Uncertainty principles compared for a linear-plus-quadratic potential in four dimensions

(a) A particle in four dimensions has H = −∇² + V with V = r²/2 − r/4 (ħ²/2m = 1). E₀ is its lowest energy. Find which inequalities for the kinetic energy T bound E₀, and how well.
(b) As in (a), with V = r²/2 − r/2.
(c) As in (a), with V = r²/2 − 2r.

Bounds are rounded outwards (lower ones down, upper ones up). Gaps and percentages come from the rounded numbers as printed.

(a) The ground state has no node, so work among radial states. Here ∇²ψ = ψ″ + 3ψ′/r, with weight r³.

The radial field r^q has divergence (q + 3)r^(q − 1), so Cauchy–Schwarz gives 4T⟨r^(2q)⟩ ≥ (q + 3)²⟨r^(q − 1)⟩². The power means ⟨r^k⟩^(1/k) grow with k.

Hardy, q = −1. T ≥ ⟨1/r²⟩, so H ≥ U = r²/2 − r/4 + 1/r², and
  r²(U − 35/32) = r⁴/2 − r³/4 − 35r²/32 + 1 = (r − 5/4)²(r²/2 + r + 5/8) + 3/128 ≥ 0
gives E₀ ≥ 35/32 > 1.0937.

Coulomb, q = 0. With s = 1/⟨1/r⟩, T ≥ 9/(4s²). But ⟨r⟩ ≥ s points the wrong way for −r/4, so the minimum of s²/2 − s/4 + 9/(4s²), about 1.749, is not shown to be a bound.

Heisenberg, q = 1. With s = √⟨r²⟩, T ≥ 4/s², while ⟨r²⟩ = s² and ⟨r⟩ ≤ s. So ⟨H⟩ ≥ F = s²/2 − s/4 + 4/s², and
  s²(F − 19/8) = s⁴/2 − s³/4 − 19s²/8 + 4 = (s − 7/4)²(s²/2 + 3s/2 + 407/312) + (49/1248)(s − 5/14)² ≥ 0
gives E₀ ≥ 19/8 = 2.375.

Upper bound. The mean energy of any trial state is at least E₀. The state ψ = e^(−a²r²/2) has ⟨rⁿ⁺²⟩/⟨rⁿ⟩ = (n + 4)/(2a²) and ⟨r⟩ = 3√π/(4a), and kinetic energy 2a². So ⟨H⟩ = 2a² + 1/a² − 3√π/(16a), which has a minimum near a = 0.811, and a = 13/16 gives E₀ ≤ 169/128 + 256/169 − 3√π/13 < 2.4261.

So 2.3750 ≤ E₀ ≤ 2.4261, a gap of 2.1% of the zero-point energy (2.46). Numerically (uncertified) E₀ ≈ 2.42587. On the same scale the lower bounds 1.0937 and 2.3750 miss it by 54% and 2.1%, and the upper by 0.0093%.

(b) Hardy, q = −1. T ≥ ⟨1/r²⟩, so H ≥ U = r²/2 − r/2 + 1/r², and
  r²(U − 7/9) = r⁴/2 − r³/2 − 7r²/9 + 1 = (r − 4/3)²(r²/2 + 5r/6 + 5/9) + 1/81 ≥ 0
gives E₀ ≥ 7/9 > 0.7777.

Coulomb, q = 0. With s = 1/⟨1/r⟩, T ≥ 9/(4s²). But ⟨r⟩ ≥ s points the wrong way for −r/2, so the minimum of s²/2 − s/2 + 9/(4s²), about 1.359, is not shown to be a bound.

Heisenberg, q = 1. With s = √⟨r²⟩, T ≥ 4/s², while ⟨r²⟩ = s² and ⟨r⟩ ≤ s. So ⟨H⟩ ≥ F = s²/2 − s/2 + 4/s², and
  s²(F − 244/125) = s⁴/2 − s³/2 − 244s²/125 + 4 = (1/2)(s² − s/2 − 12/5)² + (9/28)(s − 28/15)² + 11s²/7000 ≥ 0
gives E₀ ≥ 244/125 = 1.952.

Upper bound. The state ψ = e^(−a²r²/2) has ⟨rⁿ⁺²⟩/⟨rⁿ⟩ = (n + 4)/(2a²) and ⟨r⟩ = 3√π/(4a), and kinetic energy 2a². So ⟨H⟩ = 2a² + 1/a² − 3√π/(8a), which has a minimum near a = 0.780, and a = 31/40 gives E₀ ≤ 961/800 + 1600/961 − 15√π/31 < 2.0086.

So 1.9520 ≤ E₀ ≤ 2.0086, a gap of 2.7% of the zero-point energy (2.13). Numerically (uncertified) E₀ ≈ 2.00743. On the same scale the lower bounds 0.7777 and 1.9520 miss it by 58% and 2.6%, and the upper by 0.055%.

(c) Hardy, q = −1. T ≥ ⟨1/r²⟩, so H ≥ U = r²/2 − 2r + 1/r², and
  r²(U + 71/40) = r⁴/2 − 2r³ + 71r²/40 + 1 = (1/2)(r² − 2r − 2/5)² + (7/40)(r − 16/7)² + 1/175 ≥ 0
gives E₀ ≥ −71/40 > −1.78.

Coulomb, q = 0. With s = 1/⟨1/r⟩, T ≥ 9/(4s²). But ⟨r⟩ ≥ s points the wrong way for −2r, so the minimum of s²/2 − 2s + 9/(4s²), about −1.531, is not shown to be a bound.

Heisenberg, q = 1. With s = √⟨r²⟩, T ≥ 4/s², while ⟨r²⟩ = s² and ⟨r⟩ ≤ s. So ⟨H⟩ ≥ F = s²/2 − 2s + 4/s², and
  s²(F + 5/4) = s⁴/2 − 2s³ + 5s²/4 + 4 = (s − 5/2)²(s²/2 + s/2 + 5/8) + 3/32 ≥ 0
gives E₀ ≥ −5/4 = −1.25.

Upper bound. The state ψ = e^(−a²r²/2) has ⟨rⁿ⁺²⟩/⟨rⁿ⟩ = (n + 4)/(2a²) and ⟨r⟩ = 3√π/(4a), and kinetic energy 2a². So ⟨H⟩ = 2a² + 1/a² − 3√π/(2a), which has a minimum near a = 0.581, and a = 3/5 gives E₀ ≤ 18/25 + 25/9 − 5√π/2 = 787/225 − 5√π/2 < −0.93.

So −1.25 ≤ E₀ ≤ −0.93, a gap of 31% of the zero-point energy (1.02). Numerically (uncertified) E₀ ≈ −0.976. On the same scale the lower bounds −1.78 and −1.25 miss it by 79% and 27%, and the upper by 4.5%.